Raising a lower bound one operator at a time: 6 electrons in 7 orbitals of methylborane with its C–B bond stretched to 2.35 Å

Methylborane (CH₅B, SMILES CB), with its C–B bond stretched from 1.56 to 2.35 Å. Bond lengths in Å: B–H6, B–H7 1.17. We keep 6 electrons in 7 delocalized RHF/cc-pVDZ orbitals, named by their main parts, and freeze the other 10. Filled in the mean field: 1 = σ(B–H6) + σ(B–H7), 2 = σ(B–H6) − σ(B–H7), 3 = σ(C–B). Empty: 4 = p(B), 5 = σ*(C–B), 6 = σ*(B–H6) + σ*(B–H7), 7 = σ*(B–H6) − σ*(B–H7).

Let a_p and b_p remove an up and a down electron from orbital p, and E_pq = a_p†a_q + b_p†b_q. Then H = Σ h_pq E_pq + ½ Σ (pq|rs) (E_pq E_rs − δ_qr E_ps) is defined by these rounded integrals, with h_pq = h_qp and (pq|rs) = (qp|rs) = (rs|pq). Any others are set to zero. That can drop small repulsion integrals, apart from their mean field, which we add to h. With that and the rounding, this H is only a model of the active space. Energies are in millihartree.
h11 = −2547, h22 = −2362, h33 = −1963, h44 = −2098, h55 = −1785, h66 = −1699, h77 = −1677, h13 = 58, h15 = 65, h16 = −159, h27 = −139, h35 = 277, h36 = 62, h56 = −19
(11|11) = 480, (11|22) = 470, (11|33) = 304, (11|44) = 426, (11|55) = 330, (11|66) = 482, (11|77) = 457, (22|22) = 483, (22|33) = 292, (22|44) = 400, (22|55) = 317, (22|66) = 471, (22|77) = 469, (33|33) = 445, (33|44) = 325, (33|55) = 440, (33|66) = 283, (33|77) = 324, (44|44) = 482, (44|55) = 361, (44|66) = 416, (44|77) = 421, (55|55) = 471, (55|66) = 307, (55|77) = 359, (66|66) = 518, (66|77) = 461, (77|77) = 494
(12|12) = 151, (13|13) = 40, (14|14) = 61, (15|15) = 30, (16|16) = 79, (17|17) = 49, (23|23) = 14, (24|24) = 17, (25|25) = 14, (26|26) = 73, (27|27) = 91, (34|34) = 13, (35|35) = 131, (36|36) = 13, (37|37) = 23, (45|45) = 28, (46|46) = 39, (47|47) = 15, (56|56) = 10, (57|57) = 36, (67|67) = 93
(11|13) = −48, (11|16) = 39, (11|27) = 9, (11|35) = −90, (11|36) = −17, (22|13) = −45, (22|35) = −87, (22|56) = −8, (33|13) = 48, (33|15) = −22, (33|16) = 23, (33|27) = 49, (33|35) = 41, (33|36) = −9, (33|56) = 16, (44|13) = −6, (44|15) = −39, (44|16) = 74, (44|27) = 67, (44|35) = −92, (44|36) = −24, (55|13) = 46, (55|15) = −32, (55|16) = 34, (55|27) = 65, (55|35) = 25, (55|36) = −10, (55|56) = 17, (66|13) = −62, (66|15) = 13, (66|16) = 31, (66|27) = −20, (66|35) = −89, (66|36) = −15, (77|13) = −22, (77|15) = −25, (77|16) = 11, (77|27) = 26, (77|35) = −97, (77|36) = −6, (77|56) = −8
(12|17) = −23, (12|23) = −31, (12|26) = −73, (12|37) = 44, (12|57) = −55, (12|67) = 104, (13|15) = −24, (13|27) = 32, (13|35) = 20, (14|34) = 10, (14|45) = −29, (14|46) = 44, (15|16) = −6, (15|27) = −37, (15|35) = 27, (16|27) = 56, (16|35) = −16, (16|36) = −30, (16|56) = 19, (17|23) = 19, (17|25) = −22, (17|26) = 45, (17|67) = −37, (23|25) = −11, (23|26) = 20, (23|67) = −28, (24|47) = 13, (25|26) = −12, (25|57) = 10, (25|67) = 12, (26|37) = −27, (26|57) = 25, (26|67) = −69, (27|35) = −17, (27|36) = −21, (27|56) = 13, (34|45) = −17, (35|36) = 13, (35|56) = 6, (36|56) = −9, (37|57) = −27, (37|67) = 31, (45|46) = −17, (57|67) = −35

E₀ is the lowest energy of this finite-basis H for 6 electrons with total spin 0. ⟨H⟩ is linear in the moments γ_pq = ⟨E_pq⟩ and Γ(pq|rs) = ⟨E_pq E_rs⟩ − δ_qr γ_ps, the spin-free one- and two-electron reduced density matrices (RDMs). As H is real, we can take the state to be real, with γ_pq = γ_qp and Γ(pq|rs) = Γ(rs|pq) = Γ(qp|sr). Minimizing ⟨H⟩ over all values of the moments that meet a chosen set of necessary conditions is a semidefinite program, and gives a lower bound (the variational 2-RDM method, or bootstrap).

Our operators are the excitations E_pq, the triplet excitations M_pq = √6 b_p†a_q, the singlet pairs S_pq = b_q a_p + b_p a_q, the triplet pairs T_pq = √6 a_q a_p, the hole pairs S† and T†, and c_p = √2 a_p and c†. The square roots only clear fractions. Averaging a state over all directions of its spin leaves γ and Γ unchanged, so we always do so, for trial states too. Then γ and Γ determine the averages of our operators' products. Normal ordering gives
⟨E_pq†E_rs⟩ = δ_pr γ_qs + Γ(qp|rs)
⟨M_pq†M_rs⟩ = 3δ_pr γ_qs − Γ(qp|rs) − 2Γ(qs|rp)
⟨S_pq†S_rs⟩ = Γ(pr|qs) + Γ(ps|qr)
For holes, add 2δ_pq w_rs + 2δ_rs w_pq − δ_ps w_rq − δ_rq w_ps to each Γ(pq|rs), where w = δ − γ.

The N-representability conditions that we impose are:
- Sum rules, two for the number of electrons and one for the total spin: Σ γ_pp = 6, Σ_r Γ(pq|rr) = 5γ_pq and Σ_r Γ(pr|rq) = −γ_pq.
- Box bounds: 0 ≤ γ_pp ≤ 2, 0 ≤ Γ(pp|qq) ≤ 4, and any other γ is within ±1 and Γ within ±2.
- ⟨A†A⟩ ≥ 0 for each single operator A above.
- The square O†O has ⟨O†O⟩ ≥ 0 for every real combination O of the operators in a chosen basis, so that their moment matrix ⟨A†B⟩ is positive semidefinite. It has a block for each type of operator, and the constant 1 counts as type E. Complete blocks give the P (S, T), Q (S†, T†) and G (E, M) conditions.

This H is small enough to diagonalize, so we do that first. To make a trial state, we take the main kets of the exact lowest state, and optimize and round their amplitudes. This trial state, which we don't normalize, gives an upper bound. In its kets, pq creates the singlet pair a_p†b_q† + a_q†b_p†, and pp creates a_p†b_p†.
ψ = 200|11 22 33⟩ − 41|11 22 55⟩ − 11|11 33 77⟩ − 11|22 33 44⟩ − 9|11 33 66⟩ − 8|22 33 66⟩ + 6|12 33 67⟩ + 6|13 22 55⟩ − 5|22 33 77⟩ − 4|11 23 67⟩ − 4|13 22 66⟩ − 4|22 33 55⟩ + 3|11 33 56⟩ − 3|12 33 57⟩ + 3|13 22 44⟩ − 2|11 22 56⟩ + 2|11 27 35⟩ + 2|11 55 66⟩ + 2|11 55 77⟩ + 2|15 22 44⟩ + 2|15 27 33⟩ + 2|22 44 55⟩ + 2|22 55 66⟩ − |11 27 36⟩ − |12 55 67⟩ + |16 22 35⟩
Its energy is U ≈ −8541.093, and its correlation energy, counted from its first ket, is 59. The orbitals hold 1.98, 1.98, 1.91, 0.01, 0.09, 0.01 and 0.01 electrons, each rounded separately. By the gap we mean U minus the lower bound, and by a gain or loss a rise or fall of the lower bound. We also solve with complete blocks beforehand, and use that bound and E₀ to judge our progress and decide when to stop.

We start with the operators that come nearest to annihilating ψ, those whose ⟨A†A⟩ in ψ is under 0.7 times its average over all states with this number and spin:
Block E: all but the constant, E11, E22, E33, E41, E42, E43, E51, E52, E53, E61, E62, E63, E71, E72 and E73
Block M: all but M41, M42, M43, M51, M52, M53, M61, M62, M63, M71, M72 and M73
Block S: all but S11, S12, S13, S22, S23 and S33
Block S†: all but S44†, S45†, S46†, S47†, S55†, S56†, S57†, S66†, S67† and S77†
Block T: all but T12, T13 and T23
Block T†: all but T45†, T46†, T47†, T56†, T57† and T67†
Block c: c4, c5, c6, c7
Block c†: c1†, c2†, c3†
The bound is then −11034.

At each step we look for single operators or small groups that would rule out the current minimizer, and shortlist them, mainly by cheap estimates that use ψ. We try each candidate by solving again, and keep the one that raises the bound most per operator. Those that we show or work through are picked afterwards: the winner, and a sample that favours large gains and violations. Choices are made before rounding, and ties or very near ties are broken arbitrarily. Gains, losses and computed bounds follow from the rounded gaps, so a very small gain or loss shows as zero. Moments, matrix entries, weights and other diagnostics are each rounded from unrounded values, so they can disagree in the last digits, or show as zero when small. Numbers are computed in floating point unless they are called proved. Proved bounds are rounded outwards, and the windows between them come from the printed numbers, as do percentages. By the minimizer we mean the optimal moments, taken near their analytic centre if they aren't unique.

In tables, O combines the new operators, and perhaps some already in the basis, so that its square has a negative average at the minimizer.

Steps 1 to 3, showing only what we keep:
step | gap | add | O | ⟨O†O⟩ | in ψ | gain
1 | 2493 | M72 | M15 − M16 + M72 | −18 | 5.4 | 717
2 | 1776 | E53 | E15 − E27 + E53 | −6.0 | 1.7 | 483
3 | 1293 | S11 | S11 + S66 + S77 | −12 | 3.5 | 419

The dual solution is a certificate: it writes ⟨H⟩ as the bound plus nonnegative terms, such as weighted squares. A term's slack is its value in ψ, so the slacks add up to the gap and show where the bound, or ψ, falls short. In a tight certificate, an operator's square can therefore have a large weight only if the operator nearly annihilates ψ. A certificate's split into squares isn't unique, so squares that we quote in different places can come from different splits.

Step 4. The gap is 874. We try 25 candidates, and show 10.
Terms with most slack, taking at most one from each block: 73(2 + Γ(26|26)) has 140; 67(2 + Γ(16|27)) has 130; 60(2 − Γ(16|36)) has 118.
(a) The minimizer has Γ(25|26) = 2 (0.03 in ψ; coefficient −24 in ⟨H⟩, counting every term with this moment), γ22 = 1.86, γ55 = 0.25, γ66 = 0.10, Γ(22|22) = 1.79, Γ(55|66) = 0.10 and Γ(56|65) = −0.02. For O = S22† − 0.8 S56†,
⟨O†O⟩ = [4 − 4γ22 + 2Γ(22|22)] + 0.64[2 − γ55 − γ66 + Γ(55|66) + Γ(56|65)] − 3.2Γ(25|26) = 0.14 + 1.11 − 6.40 = −5.15, against 1.1 in ψ.
Adding S56† would constrain Γ(25|26), whose box-bound term has slack 47. It gains 44.
(b) The minimizer has Γ(25|26) = 2 (0.03 in ψ; coefficient −24 in ⟨H⟩) and Γ(26|26) = −2 (−0.09 in ψ; coefficient 73 in ⟨H⟩). For A = M25, B = M26 and C = M62,
⟨A†A⟩ = 3γ55 − 2Γ(22|55) − Γ(25|52) = 0.06
⟨A†B⟩ = 3γ56 − 2Γ(22|56) − Γ(25|62) = −0.01, ⟨B†B⟩ = 3γ66 − 2Γ(22|66) − Γ(26|62) = 0.17
⟨A†C⟩ = −3Γ(25|26) = −6, ⟨B†C⟩ = −3Γ(26|26) = 6, ⟨C†C⟩ = 3γ22 − 2Γ(22|66) − Γ(26|62) = 5.47
So O = A − B + C has ⟨O†O⟩ = −18, against 5.3 in ψ.
Adding M62 would constrain Γ(26|26), Γ(16|27), Γ(25|26) and Γ(27|36), whose box-bound terms have slack 140 + 130 + 47 + 30 = 347. It gains 342.
(c) The minimizer has Γ(24|24) = −2 (0.00 in ψ; coefficient 17 in ⟨H⟩), Γ(44|44) = 0.09 and Γ(45|46) = 0.01. For O = S22 − S56 + 0.9 S44,
⟨O†O⟩ = 2Γ(22|22) + [Γ(55|66) + Γ(56|65)] + 1.62Γ(44|44) − 4Γ(25|26) + 3.6Γ(24|24) − 3.6Γ(45|46) = 3.58 + 0.08 + 0.15 − 8.00 − 7.20 − 0.04 = −11.43, against 3.9 in ψ.
Adding S22 would constrain Γ(26|26), Γ(25|26), Γ(24|24) and Γ(25|25), whose box-bound terms have slack 140 + 47 + 34 + 28 = 249. It gains 246.
Gains from other candidates: E52 → 90; E72 → 232; M52 → 165; M61 → 133; S13 → 155; S66† → 272; T12 → 161.
We keep M62.

Step 5. The gap is 532. We try 24 candidates, and show 9.
(a) The minimizer has Γ(36|36) = −2 (0.00 in ψ; coefficient 13 in ⟨H⟩), γ33 = 1.72, γ66 = 0.08, Γ(33|66) = 0.10 and Γ(36|63) = −0.07. For O = M36 − 0.7 M63,
⟨O†O⟩ = [3γ66 − 2Γ(33|66) − Γ(36|63)] + 0.49[3γ33 − 2Γ(33|66) − Γ(36|63)] + 4.2Γ(36|36) = 0.11 + 2.46 − 8.40 = −5.83, against 2.8 in ψ.
Adding M63 would constrain Γ(16|36) and Γ(36|36), whose box-bound terms have slack 118 + 26 = 144. It gains 144.
(b) The minimizer has Γ(16|36) = 2 (0.04 in ψ; coefficient −60 in ⟨H⟩), Γ(11|33) = 3.33, Γ(13|31) = −1.61 and Γ(66|66) = 0.07. For O = S66 − 0.8 S13,
⟨O†O⟩ = 2Γ(66|66) + 0.64[Γ(11|33) + Γ(13|31)] − 3.2Γ(16|36) = 0.14 + 1.10 − 6.40 = −5.16, against 1.1 in ψ.
Adding S13 would constrain Γ(16|36) and Γ(14|34), whose box-bound terms have slack 118 + 39 = 157. It gains 154.
(c) The minimizer has Γ(15|27) = 2 (0.07 in ψ; coefficient −74 in ⟨H⟩), γ11 = 1.89, γ55 = 0.26, Γ(11|77) = 0.02, Γ(17|25) = −0.70, Γ(17|71) = −0.01, Γ(22|55) = 0.44 and Γ(25|52) = −0.16. For O = M25 + 0.5 M71,
⟨O†O⟩ = [3γ55 − 2Γ(22|55) − Γ(25|52)] + 0.25[3γ11 − 2Γ(11|77) − Γ(17|71)] − [2Γ(15|27) + Γ(17|25)] = 0.06 + 1.41 − 3.30 = −1.83, against 1.3 in ψ.
Adding M71 would constrain Γ(15|27), whose box-bound term has slack 101. It gains 84.
Gains from other candidates: E41 → 39; E63 → 130; M43 → 62; S44† → 97; S66† → 137; T12 → 58.
We keep S13, which takes a singlet pair from σ(B–H6) + σ(B–H7) and σ(C–B).

Step 6. The gap is 378. We try 25 candidates.
Slack in each block or other part of the certificate, leaving out any that rounds to zero: box bounds 261, E 24, M 47, S 36, S† 9, T 1.
Terms with most slack: 52(2 − Γ(15|27)) has 101; 23(2 + Γ(37|37)) has 46; 17(2 + Γ(24|24)) has 34.
The off-diagonal moments that lower the minimizer's energy most, relative to ψ, are Γ(15|27) = 2 (0.07 in ψ; coefficient −74 in ⟨H⟩), Γ(11|35) = 0.41 (0.00 in ψ; coefficient −180 in ⟨H⟩) and Γ(22|35) = 0.40 (0.00 in ψ; coefficient −174 in ⟨H⟩).
As a check, we then solve for each operator not yet in block E, with these gains: the constant → 2; E11 → 3; E22 → 3; E33 → 1; E41 → 3; E42 → 25; E43 → 21; E51 → 95; E52 → 37; E61 → 8; E62 → 3; E63 → 26; E71 → 6; E72 → 91; E73 → 45.
And for each not yet in block M: M41 → 2; M42 → 25; M43 → 24; M51 → 2; M52 → 120; M53 → 16; M61 → 9; M63 → 34; M71 → 85; M73 → 45.
And for each not yet in block S: S12 → 81; S22 → 70; S23 → 3; S33 → 119.
And for each not yet in block S†: S44† → 61; S45† → 0; S46† → 0; S47† → 0; S55† → 58; S56† → 0; S57† → 56; S66† → 30; S67† → 9; S77† → 48.
And for each not yet in block T: T12 → 59; T13 → 0; T23 → 0.
The best of these is also the best of our candidates. We keep M52, which moves an electron from σ(B–H6) − σ(B–H7) to σ*(C–B) and flips its spin. The new certificate has M52 in the square of M17 + 0.31 M26 + 0.17 M52 − 0.17 M62 + …, with weight 102, and its cross terms with M52 supply −69 of the coefficient −74 of Γ(15|27) in ⟨H⟩.

Step 7. The gap is 258.0. We try 24 candidates, and show 7.
Slack by part: box bounds 132, E 23, M 54, S 37, S† 10, T 2.
Off the diagonal, the energy is lowered most by Γ(11|35) = 0.44 (0.00 in ψ; coefficient −180 in ⟨H⟩), Γ(22|35) = 0.43 (0.00 in ψ; coefficient −174 in ⟨H⟩), Γ(37|37) = −2 (0.00 in ψ; coefficient 23 in ⟨H⟩) and Γ(35|35) = −0.70 (−0.39 in ψ; coefficient 131 in ⟨H⟩).
The minimizer has Γ(37|37) = −2 (0.00 in ψ; coefficient 23 in ⟨H⟩), γ33 = 1.71, γ77 = 0.08 and Γ(37|73) = −0.04. For O = E37 + 0.7 E73,
⟨O†O⟩ = [γ77 + Γ(37|73)] + 0.49[γ33 + Γ(37|73)] + 1.4Γ(37|37) = 0.04 + 0.82 − 2.80 = −1.94, against 0.93 in ψ.
Adding E73 would constrain Γ(37|37), whose box-bound term has slack 46. It gains 45.7.
Other candidates:
add | O | ⟨O†O⟩ | in ψ | gain
M63 | M36 − 0.7 M63 | −5.8 | 2.8 | 38.2
M73 | M37 − 0.7 M73 | −5.9 | 2.8 | 45.9
S22 | S44 + 0.7 S22 | −3.7 | 2.0 | 46.3
S33 | S33 + 0.9 S66 + 0.9 S77 | −11 | 3.9 | 120.5
S44† | S22† + 0.7 S44† | −3.7 | 2.0 | 62.7
S66† | S33† + 0.6 S66† | −3.3 | 1.6 | 32.4
We keep S33, which takes a singlet pair from σ(C–B). To see why S55 and S33 go together, note that S55|11 22 55⟩ = S33|11 22 33⟩. These kets have amplitudes −41 and 200 in ψ, so they cancel in S55 + 0.2 S33. Its square averages to 0.0089 in ψ, against 0.17 for S55 alone. The new certificate has S33 in the square of S55 + 0.3 S33 + 0.23 S77 + 0.21 S56 + …, with weight 83, and its cross terms with S33 supply all of the coefficient 23 of Γ(37|37) in ⟨H⟩.

If a square averages to −v at the minimizer, forcing it up to zero should raise the bound by about kv²/2, where k is its stiffness. A new operator often gains more than that, since it allows other squares too. One extra solve gives the stiffness of every square: 1/k = gᵀ(∇²Φ)⁻¹g, where g is the gradient of that average with respect to the independent moments, and Φ = −μ Σ log det is the interior-point solver's barrier, summed over the blocks and scalar inequalities, at the central path's point with μ = gap/200. These estimates can be a poor guide, so we leave them out at steps where box bounds account for much of the gap.

Step 8. The gap is 137.5. We try 25 candidates, and show 10.
Terms with most slack: 17(2 + Γ(24|24)) has 34; the square of S66 + 0.63 S44 + 0.62 S77 + 0.41 S11 + … with weight 51 has 23; the square of M17 + 0.42 M26 − 0.18 M62 + 0.14 M52 + … with weight 125 has 22.
Off the diagonal, the energy is lowered most by Γ(11|35) = 0.30 (0.00 in ψ; coefficient −180 in ⟨H⟩), Γ(22|35) = 0.28 (0.00 in ψ; coefficient −174 in ⟨H⟩) and Γ(24|24) = −2 (0.00 in ψ; coefficient 17 in ⟨H⟩).
The minimizer has Γ(24|24) = −2 (0.00 in ψ; coefficient 17 in ⟨H⟩), γ22 = 1.87, γ44 = 0.09, Γ(22|44) = 0.11 and Γ(24|42) = −0.07. For O = M24 − 0.7 M42,
⟨O†O⟩ = [3γ44 − 2Γ(22|44) − Γ(24|42)] + 0.49[3γ22 − 2Γ(22|44) − Γ(24|42)] + 4.2Γ(24|24) = 0.12 + 2.68 − 8.40 = −5.60, against 2.9 in ψ.
Adding M42 would give the enlarged matrix the lowest eigenvalue −3.8, whose eigenvector's square has stiffness 30, which suggests a gain of 217, except that a gain can't exceed the gap. It gains 28.2.
Other candidates:
add | lowest eigenvector of the enlarged matrix | eigenvalue −v | eigenvector's square in ψ | k | kv²/2 | gain
E42 | 0.8 E24 + 0.5 E42 + … | −1.3 | 0.59 | 150 | 127 | 28.4
E51 | 0.9 E27 − 0.3 E35 − 0.3 E51 + 0.2 E16 + … | −0.13 | 0.12 | 370 | 3.1 | 7.2
M41 | M14 − 0.2 M41 + 0.2 M34 − 0.1 M64 + … | −0.15 | 0.10 | 72 | 0.8 | 1.9
M53 | 0.5 M35 + 0.4 M36 + 0.4 M15 − 0.2 M53 + … | −0.15 | 0.11 | 120 | 1.4 | 4.5
M63 | 0.7 M27 + 0.4 M16 + 0.4 M15 + 0.2 M63 + … | −0.19 | 0.20 | 220 | 4.0 | 10.0
M71 | 0.7 M17 − 0.5 M25 + 0.4 M26 − 0.2 M71 + … | −0.29 | 0.30 | 120 | 5.0 | 10.1
S22 | 0.8 S44 + 0.5 S22 + 0.1 S11 + 0.1 S66 + … | −2.6 | 1.2 | 84 | 284 | 46.4
S44† | 0.8 S22† + 0.5 S44† + 0.2 S11† + … | −2.5 | 1.1 | 78 | 244 | 35.7
S66† | 0.6 S11† + 0.6 S22† − 0.4 S13† + 0.2 S66† + … | −0.19 | 0.11 | 220 | 4.0 | 7.4
We keep S22, which takes a singlet pair from σ(B–H6) − σ(B–H7).

Step 9. The gap is 91.1. We try 29 candidates, and show 12.
Slack by part: E 10, M 41, S 30, S† 8, T 2.
(a) The minimizer has γ35 = 0.13 (0.00 in ψ; coefficient 554 in ⟨H⟩) and Γ(33|33) = 1.70 (1.91 in ψ). For A = S33†, B = S35† and C = S55†,
⟨A†A⟩ = 4 − 4γ33 + 2Γ(33|33) = 0.12
⟨A†B⟩ = −2γ35 + 2Γ(33|35) = −0.07, ⟨B†B⟩ = 2 − γ33 − γ55 + Γ(33|55) + Γ(35|53) = 0.05
⟨A†C⟩ = 2Γ(35|35) = −0.89, ⟨B†C⟩ = −2γ35 + 2Γ(35|55) = −0.33, ⟨C†C⟩ = 4 − 4γ55 + 2Γ(55|55) = 3.67
So O = A + 0.7B + 0.3C has ⟨O†O⟩ = −0.30, against 0.038 in ψ.
Adding S55† would give eigenvalue −0.24 and stiffness 420, so we expect 12. It gains 13.7.
(b) The minimizer has Γ(16|27) = −0.29 (−0.06 in ψ; coefficient 112 in ⟨H⟩), Γ(17|26) = −0.16 (−0.06 in ψ; coefficient 90 in ⟨H⟩), Γ(11|22) = 3.69, Γ(12|21) = −1.82, Γ(66|77) = 0.04 and Γ(67|76) = −0.02. For O = S67 + 0.2 S12,
⟨O†O⟩ = [Γ(66|77) + Γ(67|76)] + 0.04[Γ(11|22) + Γ(12|21)] + 0.4[Γ(16|27) + Γ(17|26)] = 0.020 + 0.075 − 0.180 = −0.085, against 0.042 in ψ.
Adding S12 would give eigenvalue −0.13 and stiffness 820, so we expect 6.9. It gains 14.3.
(c) The minimizer has Γ(14|14) = −0.360 (−0.11 in ψ; coefficient 61 in ⟨H⟩), Γ(11|11) = 1.897 (1.97 in ψ), γ11 = 1.927, γ44 = 0.09 and Γ(44|44) = 0.08. For O = S11† + 0.2 S44†,
⟨O†O⟩ = [4 − 4γ11 + 2Γ(11|11)] + 0.04[4 − 4γ44 + 2Γ(44|44)] + 0.8Γ(14|14) = 0.086 + 0.152 − 0.288 = −0.050, against 0.10 in ψ.
Adding S44† would give eigenvalue −0.10 and stiffness 270, so we expect 1.4. It gains 2.3.
Gains from other candidates: E11 → 1.2; E41 → 2.3; E61 → 6.3; E62 → 1.6; M51 → 0.9; M53, M61 and M63 → 17.9; M61 → 9.4; M63 → 6.8; M71 → 6.9.
We keep S12, which takes a singlet pair from σ(B–H6) + σ(B–H7) and σ(B–H6) − σ(B–H7). The new certificate has S12 in the square of S67 − 0.56 S57 − 0.5 S26 + 0.2 S12 + …, with weight 152, and its cross terms with S12 supply 61 of the coefficient 90 of Γ(17|26) in ⟨H⟩.

Step 10. The gap is 76.8. We try 25 candidates, and show 9.
Terms with most slack: the square of S66 + 0.76 S44 + 0.73 S77 + 0.48 S55 + … with weight 53 has 17; the square of M17 + 0.19 M26 − 0.16 M37 − 0.14 M23 + … with weight 96 has 10.
(a) The minimizer has Γ(15|27) = 0.49 (0.07 in ψ; coefficient −74 in ⟨H⟩), γ22 = 1.87, γ55 = 0.15, Γ(15|51) = −0.14 and Γ(27|72) = −0.01. For O = E15 − 0.3 E72,
⟨O†O⟩ = [γ55 + Γ(15|51)] + 0.09[γ22 + Γ(27|72)] − 0.6Γ(15|27) = 0.010 + 0.167 − 0.294 = −0.117, against 0.14 in ψ.
Adding E72 would give eigenvalue −0.21 and stiffness 350, so we expect 7.7. It gains 13.6.
(b) The minimizer has Γ(14|14) = −0.375 (−0.11 in ψ; coefficient 61 in ⟨H⟩), Γ(11|11) = 1.926 (1.97 in ψ), γ11 = 1.941, γ44 = 0.10 and Γ(44|44) = 0.08. For O = S11† + 0.2 S44†,
⟨O†O⟩ = [4 − 4γ11 + 2Γ(11|11)] + 0.04[4 − 4γ44 + 2Γ(44|44)] + 0.8Γ(14|14) = 0.088 + 0.150 − 0.300 = −0.062, against 0.10 in ψ.
Adding S44† would give eigenvalue −0.12 and stiffness 270, so we expect 1.9. It gains 3.5.
(c) The minimizer has Γ(22|35) = 0.29 (0.00 in ψ; coefficient −174 in ⟨H⟩) and Γ(15|27) = 0.49 (0.07 in ψ; coefficient −74 in ⟨H⟩). For A = M25, B = M23, C = M26 and D = M71,
⟨A†A⟩ = 3γ55 − 2Γ(22|55) − Γ(25|52) = 0.138
⟨A†B⟩ = 3γ35 − 2Γ(22|35) − Γ(23|52) = −0.069, ⟨B†B⟩ = 3γ33 − 2Γ(22|33) − Γ(23|32) = 0.05
⟨A†C⟩ = 3γ56 − 2Γ(22|56) − Γ(25|62) = −0.015, ⟨B†C⟩ = 3γ36 − 2Γ(22|36) − Γ(23|62) = 0.031, ⟨C†C⟩ = 3γ66 − 2Γ(22|66) − Γ(26|62) = 0.11
⟨A†D⟩ = −2Γ(15|27) − Γ(17|25) = −0.72, ⟨B†D⟩ = −2Γ(13|27) − Γ(17|23) = 0.07, ⟨C†D⟩ = −2Γ(16|27) − Γ(17|26) = 0.59, ⟨D†D⟩ = 3γ11 − 2Γ(11|77) − Γ(17|71) = 5.81
So O = A + 0.8B − 0.8C + 0.2D has ⟨O†O⟩ = −0.11, against 0.19 in ψ.
Adding M71 would give eigenvalue −0.13 and stiffness 180, so we expect 1.5. It gains 3.3.
Gains from other candidates: E71 → 1.4; M41 → 3.2; M63 → 4.7; S23 → 8.6; S55† → 11.4; T12 → 0.9.
We keep E72.

Step 11. The gap is 63.2. We try 26 candidates, and show 9.
Slack by part: E 10, M 18, S 27, S† 6, T 1, T† 1.
(a) The minimizer has Γ(26|37) = 0.37 (0.05 in ψ; coefficient −54 in ⟨H⟩). For A = S67, B = S57 and C = S23,
⟨A†A⟩ = Γ(66|77) + Γ(67|76) = 0.03
⟨A†B⟩ = Γ(56|77) + Γ(57|76) = −0.02, ⟨B†B⟩ = Γ(55|77) + Γ(57|75) = 0.02
⟨A†C⟩ = Γ(26|37) + Γ(27|36) = 0.40, ⟨B†C⟩ = Γ(25|37) + Γ(27|35) = 0.15, ⟨C†C⟩ = Γ(22|33) + Γ(23|32) = 1.88
So O = A + 0.6B − 0.2C has ⟨O†O⟩ = −0.11, against 0.051 in ψ.
Adding S23 would give eigenvalue −0.11 and stiffness 750, so we expect 4.5. It gains 11.5.
(b) The minimizer has Γ(11|22) = 3.66 (3.93 in ψ) and Γ(22|33) = 3.54 (3.80 in ψ). For A = S12†, B = S23† and C = S67†,
⟨A†A⟩ = 2 − γ11 − γ22 + Γ(11|22) + Γ(12|21) = 0.044
⟨A†B⟩ = −γ13 + Γ(12|23) + Γ(13|22) = 0.046, ⟨B†B⟩ = 2 − γ22 − γ33 + Γ(22|33) + Γ(23|32) = 0.19
⟨A†C⟩ = Γ(16|27) + Γ(17|26) = −0.21, ⟨B†C⟩ = Γ(26|37) + Γ(27|36) = 0.40, ⟨C†C⟩ = 2 − γ66 − γ77 + Γ(66|77) + Γ(67|76) = 1.93
So O = A − 0.6B + 0.2C has ⟨O†O⟩ = −0.046, against 0.032 in ψ.
Adding S67† would give eigenvalue −0.056 and stiffness 2000, so we expect 3.1. It gains 4.7.
Gains from other candidates: E33 → 0.5; E61 → 3.7; E63 → 1.1; M41 → 2.8; M51 → 0.5; M63 → 4.9; S55† → 10.0.
We keep S23, which takes a singlet pair from σ(B–H6) − σ(B–H7) and σ(C–B).

Step 12. The gap is 51.7. We try 29 candidates, and show 11.
Terms with most slack: the square of S66 + 0.81 S44 + 0.67 S77 + 0.5 S55 + … with weight 59 has 13; the square of E15 − 0.92 E27 − 0.9 E16 + 0.54 E35 + … with weight 42 has 6; the square of S35† + 0.66 S33† + 0.24 S15† + 0.23 S16† + … with weight 59 has 5.
(a) The minimizer has Γ(33|33) = 1.70 (1.91 in ψ) and γ35 = 0.12 (0.00 in ψ; coefficient 554 in ⟨H⟩). For A = S33†, B = S35† and C = S55†,
⟨A†A⟩ = 4 − 4γ33 + 2Γ(33|33) = 0.10
⟨A†B⟩ = −2γ35 + 2Γ(33|35) = −0.05, ⟨B†B⟩ = 2 − γ33 − γ55 + Γ(33|55) + Γ(35|53) = 0.03
⟨A†C⟩ = 2Γ(35|35) = −0.92, ⟨B†C⟩ = −2γ35 + 2Γ(35|55) = −0.28, ⟨C†C⟩ = 4 − 4γ55 + 2Γ(55|55) = 3.66
So O = A + 0.6B + 0.3C has ⟨O†O⟩ = −0.27, against 0.038 in ψ.
Adding S55† would give eigenvalue −0.23 and stiffness 410, so we expect 11. It gains 10.2.
(b) The minimizer has Γ(15|22) = −0.12 (0.00 in ψ; coefficient 0 in ⟨H⟩) and Γ(33|33) = 1.70 (1.91 in ψ). For A = E22, B = E33, C = E15 and D = E55,
⟨A†A⟩ = γ22 + Γ(22|22) = 3.71
⟨A†B⟩ = Γ(22|33) = 3.559, ⟨B†B⟩ = γ33 + Γ(33|33) = 3.53
⟨A†C⟩ = Γ(15|22) = −0.123, ⟨B†C⟩ = Γ(15|33) = −0.028, ⟨C†C⟩ = γ55 + Γ(15|51) = 0.04
⟨A†D⟩ = Γ(22|55) = 0.26, ⟨B†D⟩ = Γ(33|55) = 0.01, ⟨C†D⟩ = Γ(15|55) = 0.00, ⟨D†D⟩ = γ55 + Γ(55|55) = 0.29
So O = A − B + 0.9C − 0.7D has ⟨O†O⟩ = −0.22, against 0.053 in ψ.
Adding E22 and E33 would give eigenvalue −0.15 and stiffness 510, so we expect 5.7. They gain 13.1, and separately they gain 1.5 and 0.5.
Gains from other candidates: the constant → 1.0; E41 → 2.7; E51 → 1.5; E71 → 0.2; M41 → 3.0; M51 → 0.3; M61 → 1.1; S77† → 0.9; T12 and T23 → 0.0.
We keep S55†, which puts a singlet pair into σ*(C–B). Note that S33†|11 22 55⟩ = S55†|11 22 33⟩. These kets have amplitudes −41 and 200 in ψ, so they cancel in S33† + 0.2 S55†. Its square averages to 0.0021 in ψ, against 0.16 for S33† alone. The new certificate has S55† in the square of S33† + 0.75 S35† + 0.47 S13† + 0.22 S55† + …, with weight 46, and its cross terms with S55† supply 40 of the coefficient 131 of Γ(35|35) in ⟨H⟩.

Step 13. The gap is 41.5. We try 27 candidates, and show 8.
Slack by part: E 10.3, M 6.4, S 19.8, S† 3.4, T 0.8, T† 0.8.
(a) The minimizer has Γ(11|44) = 0.16 (0.00 in ψ), Γ(14|14) = −0.36 (−0.11 in ψ; coefficient 61 in ⟨H⟩), γ11 = 1.95, γ44 = 0.087 and Γ(14|41) = −0.08. For O = M14 − 0.2 M41,
⟨O†O⟩ = [3γ44 − 2Γ(11|44) − Γ(14|41)] + 0.04[3γ11 − 2Γ(11|44) − Γ(14|41)] + 1.2Γ(14|14) = 0.021 + 0.224 − 0.432 = −0.187, against 0.13 in ψ.
Adding M41 would give eigenvalue −0.19 and stiffness 120, so we expect 2.2. It gains 3.5.
(b) The minimizer has Γ(11|11) = 1.923 (1.97 in ψ), γ11 = 1.952 and Γ(44|44) = 0.08. For O = S11† + 0.2 S44†,
⟨O†O⟩ = [4 − 4γ11 + 2Γ(11|11)] + 0.04[4 − 4γ44 + 2Γ(44|44)] + 0.8Γ(14|14) = 0.038 + 0.152 − 0.288 = −0.098, against 0.10 in ψ.
Adding S44† would give eigenvalue −0.13 and stiffness 400, so we expect 3.4. It gains 4.4.
Gains from other candidates: E22 → 0.3; E41 → 3.3; E51 → 2.2; E51 and E61 → 5.9; E61 → 3.1; T57† → 0.2.
We keep S44†, which puts a singlet pair into p(B).

Steps 14 to 20, showing only what we keep:
step | gap | add | O | ⟨O†O⟩ | in ψ | gain
14 | 37.1 | E61 | E16 − E35 − 0.8 E36 − 0.3 E53 + 0.2 E61 | −0.075 | 0.059 | 3.4
15 | 33.7 | S66† | S11† − 0.6 S13† + 0.6 S22† + 0.1 S44† + 0.1 S66† | −0.049 | 0.028 | 2.7
16 | 31.0 | S67† | S12† − 0.5 S23† + 0.1 S67† | −0.020 | 0.0038 | 2.5
17 | 28.49 | E51 | E27 − 0.1 E51 + 0.07 E72 + 0.05 E61 | −0.015 | 0.011 | 2.31
18 | 26.18 | E62 | E37 − 0.1 E62 | −0.027 | 0.012 | 2.09
19 | 24.09 | S77† | S11† + 0.6 S22† + 0.1 S44† + 0.1 S66† + 0.1 S77† | −0.040 | 0.024 | 2.52
20 | 21.57 | S57† | S12† − 0.1 S57† + 0.1 S67† | −0.019 | 0.010 | 1.37

With 20 operators added, the bound is −8561.29 and the gap is 20.20. We stop here to keep the program small.

To judge what completing one block would gain, we can add up kv²/2 over the negative eigenvectors that it would have at the last minimizer:
block | lowest eigenvalue | Σ kv²/2 | gain
E | −0.034 | 1.5 | 4.66
M | −0.092 | 1.0 | 3.28
S† | −0.011 | 0.07 | 0.25
T | −0.0019 | 0.01 | 0.07
T† | −0.00020 | <0.01 | 0.00
Completing every block, which gives all of P, Q and G, would leave a gap of 13.04. Adding the T1 and T2 conditions as well, ⟨O†O + OO†⟩ ≥ 0 for every cubic O, would leave 2.003.

To see which of the first 18 choices still matter, we take each out of the final basis in turn:
operators | gain when added | loss if removed now
M72 | 717 | 0.22
E53 | 483 | 15.4
S11 | 419 | 5.64
M62 | 342 | 0.16
S13 | 154 | 3.83
M52 | 120 | 0.15
S33 | 120.5 | 9.48
S22 | 46.4 | 5.72
S12 | 14.3 | 5.48
E72 | 13.6 | 3.60
S23 | 11.5 | 3.55
S55† | 10.2 | 11.9
S44† | 4.4 | 6.72
E61 | 3.4 | 4.13
S66† | 2.7 | 3.57
S67† | 2.5 | 2.67
E51 | 2.31 | 3.22
E62 | 2.09 | 2.21

Call an orbital full if it holds over 1.5 electrons in ψ, empty if under 0.5, and otherwise half-full. This is what the bound loses when a whole class of operators is taken out of the basis, leaving aside the constant and any linear operators:
block | takes electrons from | puts them into | operators | loss
E | full | full | 6 | 6.97
E | empty | full | 12 | 101.2
E | empty | empty | 16 | 4.58
E | full | empty | 5 | 97.1
M | full | full | 9 | 2.84
M | empty | full | 12 | 1.14
M | empty | empty | 16 | 2.93
M | full | empty | 3 | 0.43
S | full, full | – | 6 | 23.0
S | empty, full | – | 12 | 16.9
S | empty, empty | – | 10 | 28.9
S† | – | full, full | 6 | 43.2
S† | – | empty, full | 12 | 15.2
S† | – | empty, empty | 6 | 24.2
T | empty, full | – | 12 | 2.55
T | empty, empty | – | 6 | 0.09
T† | – | full, full | 3 | 0.01
T† | – | empty, full | 12 | 0.01

The sum-of-squares certificate for the conditions that we chose, rounded to rational numbers and verified in exact arithmetic, proves E₀ ≥ −8561.30. These are some of its main squares:
weight | operator | slack
163 | E27 + 0.26 E16 − 0.23 E36 − 0.15 E35 + … | 1.3
111 | S66 + 0.54 S77 − 0.26 S27 + 0.09 S22 + … | 1.3
103 | S11† + 0.28 S22† + 0.12 S16† + 0.09 S44† + … | 1.1
68 | S35† + 0.73 S33† + 0.28 S15† + 0.22 S16† + … | 0.4
61 | S55 + 0.63 S35 + 0.23 S33 + 0.14 S56 + … | 0.3
60 | E35 + 0.51 E36 + 0.33 E31 + 0.22 E53 + … | 0.9
Since E27 takes an electron from the nearly empty orbital 7, it nearly annihilates ψ, and its square averages to only 0.011 there.
Note that S66|11 33 66⟩ = S22|11 22 33⟩. These kets have amplitudes −9 and 200 in ψ, so they cancel in S66 + 0.045 S22. Its square averages to 0.0095 in ψ, against 0.017 for S66 alone.
Note that S11†|22 33 44⟩ = S44†|11 22 33⟩. These kets have amplitudes −11 and 200 in ψ, so they cancel in S11† + 0.055 S44†. Its square averages to 0.010 in ψ, against 0.022 for S11† alone.

With the trial state, we have proved −8561.30 ≤ E₀ ≤ −8541.09, a window of 20.21, or 34% of ψ's correlation energy. Our earlier diagonalization gave E₀ ≈ −8542.93, so the lower bound is off by 18.37 and the upper by 1.84.